Whole electrons as constraints: nitrosyl cyanide (NCNO) as the C–N2 bond stretches, (8e, 8o)

The model geometry is planar Cs, with these bond lengths in Å: N1–O 1.20; C–N1 1.31; C–N2 1.16. Angles: O–N1–C 130°, N2–C–N1 162°. Dihedral: O–N1–C–N2 180°. From there C–N2 is set to r = 1.16, 2.3, 2.9 and 3.7 Å, the pieces moving rigidly. At each point H is the Coulomb Hamiltonian of 8 electrons in the 8 active orbitals of a ¹A′ CASSCF/def2-SVP solution, with 10 inner orbitals (9 a′, 1 a″) kept full. This finite model is defined by its integrals in double precision, and its lower bounds say nothing about the continuum.

The active orbitals are rotated to diagonalize their Löwdin population on one side of the bond, A (O, N1 and C), assigned to A if that exceeds ½, and made natural within each side. At 3.7 Å, A has orbitals 1, 2, 3, 4 and 5 of these (Cs labels):
1 (a′): on C; C 2s 65%, C 2p 28%
2 (a′): in-plane π*(N1–O); O 2p 48%, N1 2p 35%
3 (a′): C 2p
4 (a″): mixed π; O 2p 47%, N1 2p 30%
5 (a″): π*(C–N1); C 2p 70%, N1 2p 21%
6 (a′): N2 2p
7 (a′): N2 2p
8 (a″): N2 2pπ

E(r) is H's lowest singlet eigenvalue, in millihartree (mEh) from −221.419 hartree, and the stretching energy is E(3.7 Å) − E(1.16 Å). Do the density-matrix lower bounds share out fractions of an electron, and what does it buy to forbid that?

Energy bounds are rounded outwards (lower ones down, upper ones up). The gaps and percentages that follow come from the printed numbers.

⟨H⟩ is linear in the one- and two-electron density matrices (the moments), so its minimum under conditions that every state obeys is a lower bound, here certified in interval arithmetic. The minimizing moments are called the optimum. With annihilators a, occupations n = a†a and their total N, ⟨B†B⟩ ≥ 0 for any linear combination B of monomials aa (D), a†a† (Q) or a†a (G). For aaa (T1) or a†aa (T2), the three-electron terms cancel in ⟨B†B + BB†⟩ ≥ 0. The moments are spin-invariant, and obey the sum rules ⟨X(N − 8)⟩ = ⟨XS_z⟩ = 0 for X = 1 or a†a.

A count K, meaning a sum of occupations with integer coefficients, has integer eigenvalues, so ⟨(K − j)(K − j − 1)⟩ ≥ 0 for every whole j. This cut is linear in the moments. It says that if ⟨K⟩ has the fractional part f, then K's variance is at least f(1 − f), where G only asks for 0.

Full CI gives a numerically exact trial state Ψ, and a stretching energy of 281.241 mEh. Each lower bound below is followed by its gap to the trial energy, as a share of that. N_A counts the active electrons on A, and is listed by its mean and variance (rounded and uncertified).
r | E ≤ | N_A in Ψ | E ≥ by DQG | its N_A | E ≥ by DQG+T1+T2 | its N_A
1.16 Å | −0.030 | 4.777, 0.805 | −10.11 (3.6%) | 4.779, 0.773 | −0.926 (0.32%) | 4.778, 0.797
2.3 Å | 290.19 | 4.998, 0.091 | 232.0 (21%) | 4.990, 0.117 | 272.20 (6.4%) | 4.990, 0.105
2.9 Å | 283.59 | 4.999, 0.007 | 259.5 (8.6%) | 5.002, 0.020 | 280.72 (1.0%) | 4.998, 0.010
3.7 Å | 281.211 | 5.000, 0.000 | 262.97 (6.5%) | 5.001, 0.003 | 279.692 (0.54%) | 4.999, 0.001
At 3.7 Å neither optimum clearly breaks the cut for N_A, but other counts can still be too sharp.

At 3.7 Å, Ψ has the leading weights |21110111⟩ 0.959, |01112111⟩ 0.017, |12101111⟩ 0.016, |01121111⟩ 0.0053 (digits are occupations), and the mean occupations 1.94, 1.01, 1.00, 0.99, 0.06, 1.00, 1.00, 1.00. The DQG optimum has 1.82, 1.02, 0.93, 1.08, 0.15, 1.00, 1.00, 1.00. A search over coefficients 0 and ±1 now adds, at first one at a time, cuts that are violated by over 0.001 (n with no arrow counts both spins). Each line describes the optimum under the cuts above it, only the first few are shown, and a sum marked ≈ was taken before rounding. From DQG, each line's cut is the best of up to six tried.

From DQG, where E ≥ 262.97:
K = n₂ + n₆ + n₇ + n₈ − n₄ − n₅ has the mean 2.786 and the variance 0.064, below 0.786×0.214 = 0.168 (in Ψ, 2.964 and 0.126). Imposing ⟨(K − 2)(K − 3)⟩ ≥ 0 gives E ≥ 263.69, with 3.9% of the gap closed.
K = n₄ + n₅↑ + n₈ − n₆ has the mean 1.145 and the variance 0.054, below 0.145×0.855 = 0.124 (in Ψ, 1.020 and 0.043). Imposing ⟨(K − 1)(K − 2)⟩ ≥ 0 gains next to nothing.
K = n₄ + n₅↑ + n₇ − n₈ has the mean 1.144 and the variance 0.046, below 0.144×0.856 = 0.123 (in Ψ, 1.020 and 0.043). Imposing ⟨(K − 1)(K − 2)⟩ ≥ 0 gives E ≥ 263.76, with 4.3% of the gap closed so far.
K = n₄ + n₅↓ − n₇ has the mean 0.146 and the variance 0.044, below 0.146×0.854 = 0.125 (in Ψ, 0.020 and 0.043). Imposing ⟨K(K − 1)⟩ ≥ 0 gives E ≥ 263.96, with 5.4% of the gap closed so far.
K = n₆ + n₈ − n₄ − n₅↑ has the mean 0.851 and the variance 0.061, below 0.851×0.149 = 0.127 (in Ψ, 0.980 and 0.044). Imposing ⟨K(K − 1)⟩ ≥ 0 gives E ≥ 264.15, with 6.5% of the gap closed so far.

From DQG+T1+T2, where E ≥ 279.692:
K = n₂ + n₄ has the mean 2.0371 and the variance 0.0323, below 0.0371×0.9629 = 0.0357 (in Ψ, 2.0047 and 0.0063). Imposing ⟨(K − 2)(K − 3)⟩ ≥ 0 gives E ≥ 279.708, with 1.1% of the gap closed.

At 2.3 Å, the orbitals are 1 [mixed, a′], 2 [mixed, a′], 3 [on C, a′], 4 [mixed π, a″], 5 [π*(N1–O, C–N1), a″], 6 [N2 2p, a′], 7 [N2 2pπ, a″] and 8 [N2 2p, a′], with the first 5 on A. Ψ has the leading weights |21110111⟩ 0.780, |12101111⟩ 0.059, |22110110⟩ 0.032, |22010210⟩ 0.022, and the mean occupations 1.89, 1.09, 0.96, 0.95, 0.11, 1.04, 0.99, 0.97. The DQG optimum has 1.64, 1.11, 0.70, 1.33, 0.21, 1.10, 1.05, 0.86.

From DQG, where E ≥ 232.0:
K = n₄ + n₅ has the mean 1.327 + 0.214 ≈ 1.541 and, from its terms' variances and covariances, the variance 0.267 + 0.334 + 2(−0.255) ≈ 0.090, below 0.541×0.459 = 0.248 (in Ψ, 1.055 and 0.104). Imposing ⟨(K − 1)(K − 2)⟩ ≥ 0 gives E ≥ 234.0, with 3.4% of the gap closed.
K = n₁↑ + n₃ + n₅↓ + n₆ − n₅↑ has the mean 2.612 and the variance 0.153, below 0.612×0.388 = 0.237 (in Ψ, 2.946 and 0.150). Imposing ⟨(K − 2)(K − 3)⟩ ≥ 0 gives E ≥ 234.2, with 3.8% of the gap closed so far.
K = n₄ + n₅↑ has the mean 1.419 and the variance 0.178, below 0.419×0.581 = 0.243 (in Ψ, 1.002 and 0.094). Imposing ⟨(K − 1)(K − 2)⟩ ≥ 0 gives E ≥ 236.2, with 7.2% of the gap closed so far.

The lower bounds after up to 54 such cuts each (at most 12 a round), with the share of each gap that the cut for N_A alone closes, and that all of them close (– if the search found none violated by over 0.001 at the start, or there was no gap):
r | DQG and cuts | N_A alone | all cuts | DQG+T1+T2 and cuts | N_A alone | all cuts
1.16 Å | −10.01 (3.5%) | – | 1.0% | −0.926 (0.32%) | – | –
2.3 Å | 236.3 (19%) | – | 7.4% | 272.20 (6.4%) | – | –
2.9 Å | 263.1 (7.3%) | – | 15% | 280.73 (1.0%) | – | 0.3%
3.7 Å | 266.70 (5.2%) | – | 20% | 279.708 (0.53%) | – | 1.1%

At 3.7 Å, DQG with cuts (12 s, the whole search included) is still looser than DQG+T1+T2 without (6.2 s). In this orbital space the stretching energy is at least 262.97 − (−0.030) = 263 mEh by DQG, and at least 279.708 − (−0.030) = 279.738 by DQG+T1+T2 and cuts.